Cutting planes from counting electrons and coupling spins: 7 electrons in 6 orbitals of the radical [CH2][Si](C)=C(C)F with its C4–C5 bond stretched to 3.10 Å

The radical C₄H₈FSi (SMILES [CH2][Si](C)=C(C)F, with its heavy atoms numbered from the left), with its C4–C5 bond stretched from 1.49 to 3.10 Å. Its heavy atoms lie in the xy plane. Bond lengths in Å: C1–Si 1.77. We keep 7 electrons in 6 atom-centred combinations of ROHF/6-31G orbitals of the doublet, and freeze the other 48. They are 1 = p(F), 2 = p(C4→C5), 3 = p(C5→C4), 4 = pz(C1), 5 = pz(Si), 6 = pz(C4).

H = Σ h_pq E_pq + ½ Σ (pq|rs)(E_pq E_rs − δ_qr E_ps), where E_pq = a_p†a_q + b_p†b_q, and a and b annihilate up and down electrons. Our bounds are for this finite model, defined by these rounded integrals, with h_pq = h_qp, (pq|rs) = (qp|rs) = (rs|pq) and all others zero. All energies are in millihartree.
h11 = −2694, h22 = −2210, h33 = −1321, h44 = −1399, h55 = −1511, h66 = −2179, h12 = 104, h13 = −3, h23 = −61, h45 = −82, h46 = 9, h56 = −89
(11|11) = 909, (11|22) = 318, (11|33) = 161, (11|44) = 152, (11|55) = 182, (11|66) = 359, (22|22) = 543, (22|33) = 230, (22|44) = 166, (22|55) = 249, (22|66) = 500, (33|33) = 542, (33|44) = 98, (33|55) = 135, (33|66) = 203, (44|44) = 568, (44|55) = 254, (44|66) = 161, (55|55) = 385, (55|66) = 242, (66|66) = 581
(12|12) = 2, (13|13) = 1, (16|16) = 3, (23|23) = 10, (24|24) = 1, (25|25) = 7, (26|26) = 31, (35|35) = 2, (36|36) = 3, (45|45) = 5, (46|46) = 1, (56|56) = 3
(11|12) = −1, (11|13) = −5, (11|23) = −7, (11|45) = −1, (11|46) = −2, (22|13) = 1, (22|23) = −17, (22|45) = −7, (22|46) = 6, (22|56) = −1, (33|12) = 3, (33|13) = −6, (33|23) = −27, (33|45) = −3, (33|46) = 1, (33|56) = 1, (44|13) = 1, (44|23) = 7, (44|45) = −9, (44|46) = 10, (44|56) = −6, (55|12) = 3, (55|13) = 3, (55|23) = 15, (55|45) = −4, (55|56) = 1, (66|12) = −1, (66|23) = −16, (66|45) = −7, (66|46) = 7, (66|56) = −1
(13|23) = 1, (15|25) = 1, (15|35) = 1, (16|26) = 1, (23|46) = −1, (23|56) = 2, (24|25) = −1, (25|35) = 4, (25|36) = 2, (26|35) = 1, (26|36) = −4, (35|36) = 1, (45|46) = −1, (45|56) = −1, (46|56) = −1

How far can a lower bound on the energy E of the lowest doublet be raised by linear inequalities that can be derived by hand, with no new matrix conditions? The variational 2-RDM (two-electron reduced density matrix) lower bound, or bootstrap, is a semidefinite program. Its unknowns are the one- and two-body moments (expectation values), and it minimizes ⟨H⟩ under conditions that the true state meets. The moments that it finds, the minimizer, need not be those of any state. They can be taken real, and averaged over spin rotations and the changes of orbitals' signs that leave H unchanged. For an open shell, averaging over rotations makes the program smaller but the bound weaker. We start with the sum rules ⟨N⟩ = 7, ⟨E_pq N⟩ = 7⟨E_pq⟩ and ⟨S²⟩ = ¾, and with ⟨O†O⟩ ≥ 0 for every O that removes two electrons (the P condition), adds two (Q) or moves one (G). At each step we try several further conditions, and keep the cheapest that gains at least half as much as the best.

For orbital 1, say, α1 = a1†a1, β1 = b1†b1, α1′ = 1 − α1, n1 = E11, m1 = 2 − n1, q1 = n1 − 1, S1 is its spin, and s1 projects on single occupation. A configuration lists the number of electrons in each orbital. The upper bound comes from a trial state, here the lowest doublet eigenvector, at −8818.185. Its main configurations, with their weights rounded down, are 211111 50.6%, 211201 11.1%, 220111 8.0%, 211021 5.4%, 211120 3.8%, 211102 3.6%. Numbers are computed in floating point unless they are called proved. Proved bounds are rounded outwards. Unproved energies and gains can be off by 1 in their last digit, as we round them so that they add up. Working uses the printed numbers, an expectation value given without working uses the unrounded moments, and a 0 may be a small number rounded.

Step 1. P, Q and G give −8827.208, which leaves a gap of 9.023. We show a few of the moments, rounded, in units of 10⁻⁴. We mostly pick ones that differ a lot from the trial state's, or that a test below depends on.
moment | meaning | trial state | minimizer
s3 | p(C5→C4) singly occupied | 8102 | 8236
S2·S3 | spin correlation of p(C4→C5) and p(C5→C4) | −5459 | −5694
S3·S4 | spin correlation of p(C5→C4) and pz(C1) | −404 | −13
S3·S6 | spin correlation of p(C5→C4) and pz(C4) | −1243 | −748
S4·S6 | spin correlation of pz(C1) and pz(C4) | 1454 | 1217
S5·S6 | spin correlation of pz(Si) and pz(C4) | −2260 | −2589
E65 | an electron from pz(Si) to pz(C4) | 4612 | 4848
Against the trial state, the minimizer changes the terms of H that move no electrons by −6.50. Among the others, it saves most on moving an electron from pz(Si) to pz(C4) (−4.67).

To find the numbered tests, we scan thousands of simple inequalities at the minimizer, and pick a few that it breaks, favouring short ones with a large estimated gain. For contrast, we sometimes add one that it meets.

(1) The spin of p(C5→C4) can couple to p(C4→C5) only while that holds one electron, and S2·S3 is −¾ in a singlet and ¼ in a triplet. So S2·S3 ≥ −¾ s2.
⟨¾ s2 + S2·S3⟩ = ¾(7781) + (−5694) ≈ 142, so it holds. The trial state gives 326.

(2) X = α4 + α5 + α6 − 1 takes integer values, so X(X − 1) ≥ 0.
⟨½X(X − 1)⟩ = ⟨1 − α4 − α5 − α6 + α4α5 + α4α6 + α5α6⟩ = 10000 − 5430 − 4591 − 4915 + 568 + 3012 + 1129 = −227, which is impossible. The trial state gives 1.

(3) X = q2 + q3, the electrons in p(C4→C5) and p(C5→C4) less 2, takes integer values, so X² ≥ X.
⟨X⟩ = ⟨q2 + q3⟩ = 1198 + (−524) = 674
⟨X²⟩ = ⟨2 − s2 − s3 + 2 q2q3⟩ = 20000 − 7781 − 8236 + 2(−1703) = 577
⟨½X(X − 1)⟩ = ½(577) − ½(674) = −48.5, which is impossible. The trial state gives 1.1.

(4) W = 5 S2·S3 − 3 S2·S6 vanishes unless p(C4→C5) has an unpaired electron. If only orbital 3 has one too, W ≥ −15/4, and if only 6 has, W ≥ −¾. If both have, W is ½ in the quartet and −4 or 3 in the doublets. So W ≥ −4 s2.
⟨4 s2 + 5 S2·S3 − 3 S2·S6⟩ = 4(7781) + 5(−5694) − 3(1119) = −703, which is impossible. The trial state gives 755. Mixing in 703/1458 ≈ 48% of the trial state would repair it, so alone it can close at most that much of the gap.

A triangle inequality says that the probabilities of an occupation pattern on three spin orbitals and of its opposite have a nonnegative sum.
A condition's cost is its number of Lagrange multipliers: one for an equation or inequality, and r(r + 1)/2 for each spin block with r rows, which makes 2034 for P, Q and G. Its gain is the rise in the bound when we add it and solve again.
condition | cost | gain
(2) alone | 1 | 1.807
(3) alone | 1 | 0.172
(4) alone | 1 | 0.329
(2), (3) and (4) | 3 | 3.019
(3) for every choice of orbitals | 15 | 0.172
(2) for every choice of orbitals | 20 | 1.807
(1) for every choice of orbitals | 30 | 0.000
(4) for every choice of orbitals | 120 | 0.329
all triangle inequalities | 440 | 1.807
We keep (2) alone, and the gap falls to 7.216.

Step 2.
moment | meaning | trial state | minimizer
s5 | pz(Si) singly occupied | 6810 | 6942
S2·S3 | spin correlation of p(C4→C5) and p(C5→C4) | −5459 | −5619
S2·S4 | spin correlation of p(C4→C5) and pz(C1) | 355 | 154
S2·S6 | spin correlation of p(C4→C5) and pz(C4) | 935 | 1253
E64 | an electron from pz(C1) to pz(C4) | 136 | 72

(5) W = S2·S3 − S2·S6 vanishes unless p(C4→C5) has an unpaired electron. If only orbital 3 has one too, W ≥ −¾, and if only 6 has, W ≥ −¼. If both have, W is 0 in the quartet and ±½√3 in the doublets. So, rounding down, W ≥ −⅞ s2.
⟨⅞ s2 + S2·S3 − S2·S6⟩ = ⅞(7717) + (−5619) − 1253 ≈ −120, which is impossible. The trial state gives 356. So alone it can close at most 120/476 ≈ 25% of the gap.

(6) X = −q4 − q5 − q6, or 3 less the electrons in pz(C1), pz(Si) and pz(C4), takes integer values, so X² ≥ X.
⟨X⟩ = ⟨−q4 − q5 − q6⟩ = −924 − (−892) − (−228) = 196
⟨X²⟩ = ⟨3 − s4 − s5 − s6 + 2 q4q5 + 2 q4q6 + 2 q5q6⟩ = 30000 − 7625 − 6942 − 8738 + 2(−2098) + 2(−284) + 2(−937) = 57
⟨½X(X − 1)⟩ = ½(57) − ½(196) = −69.5, which is impossible. The trial state gives 0.6.

condition | cost | gain
(5) alone | 1 | 0.199
(6) alone | 1 | 0.211
(4) alone | 1 | 0.779
(6) for every choice of orbitals | 20 | 0.211
(5) for every choice of orbitals | 120 | 0.199
all triangle inequalities | 440 | 0.000
The last addition has raised the gain of (4) from 0.329 to 0.779. We keep (4) alone, and the gap falls to 6.437.

Step 3. The unit is now 10⁻⁵.
moment | meaning | trial state | minimizer
s3 | p(C5→C4) singly occupied | 81021 | 81542
m1q3 | holes in p(F) times excess electrons in p(C5→C4) | 792 | 894
S2·S5 | spin correlation of p(C4→C5) and pz(Si) | −2452 | −816
S3·S4 | spin correlation of p(C5→C4) and pz(C1) | −4036 | −5658
E32 | an electron from p(C4→C5) to p(C5→C4) | 73151 | 71715

(7) X = α2 + α3 + β3 − α1′ − 1 takes integer values, so X(X − 1) ≥ 0.
⟨½X(X − 1)⟩ = ⟨1 + 2 α1′ − α2 − α3 − β3 − α1′α2 − α1′α3 − α1′β3 + α2α3 + α2β3 + α3β3⟩ = 100000 + 2(2766) − 56446 − 47460 − 47460 − 2761 − 2741 − 473 + 4280 + 40779 + 6690 = −60, which is impossible. The trial state gives 2.6.

condition | cost | gain
(7) alone | 1 | 0.042
(6) alone | 1 | 0.350
(6) for every choice of orbitals | 20 | 0.350
(7) for every choice of orbitals | 60 | 0.042
The last addition has raised the gain of (6) from 0.211 to 0.350. We keep (6) alone, and the gap falls to 6.087.

One more scan finds no promising inequality that differs much from the earlier tests, so we stop.

Erdahl's T1 condition is ⟨O†O + OO†⟩ ≥ 0 for any sum O of products of three annihilators. The three-body terms cancel. T2 is like T1, but for products of a creator followed by two annihilators. T2′ extends T2 by letting each of its two squares add its own single annihilators, on any of the same orbitals, to O.
These three additions cost 3, and close 33% of the gap. Leaving out each addition in turn would lose 2.491, 0.918 and 0.350. For comparison, P, Q and G would leave 2.033 with all of T1 at a cost of 2695, or 0.487 with all of T2′ at a cost of 30201. On top of all of T2′, our inequalities would add next to nothing.

For the member of the multiplet with Sz = S, which S₊ annihilates, instead of the average over rotations, P, Q and G alone would cost 5772 and leave an energy gap of 3.467.

For the conditions that we kept, the Lagrange multipliers write H as a constant plus terms with nonnegative expectation values (a sum-of-squares certificate, too long to print). Rounding them and the trial state, checking in exact arithmetic and rounding the result outwards proves −8824.273 ≤ E ≤ −8818.185.
Evaluating the certificate in the trial state shows where the remaining gap is, rounded so as to add up: 0.990 in P, 0.441 in Q, 3.789 in G, 0.020 in (2), 0.842 in (4) and 0.005 in (6).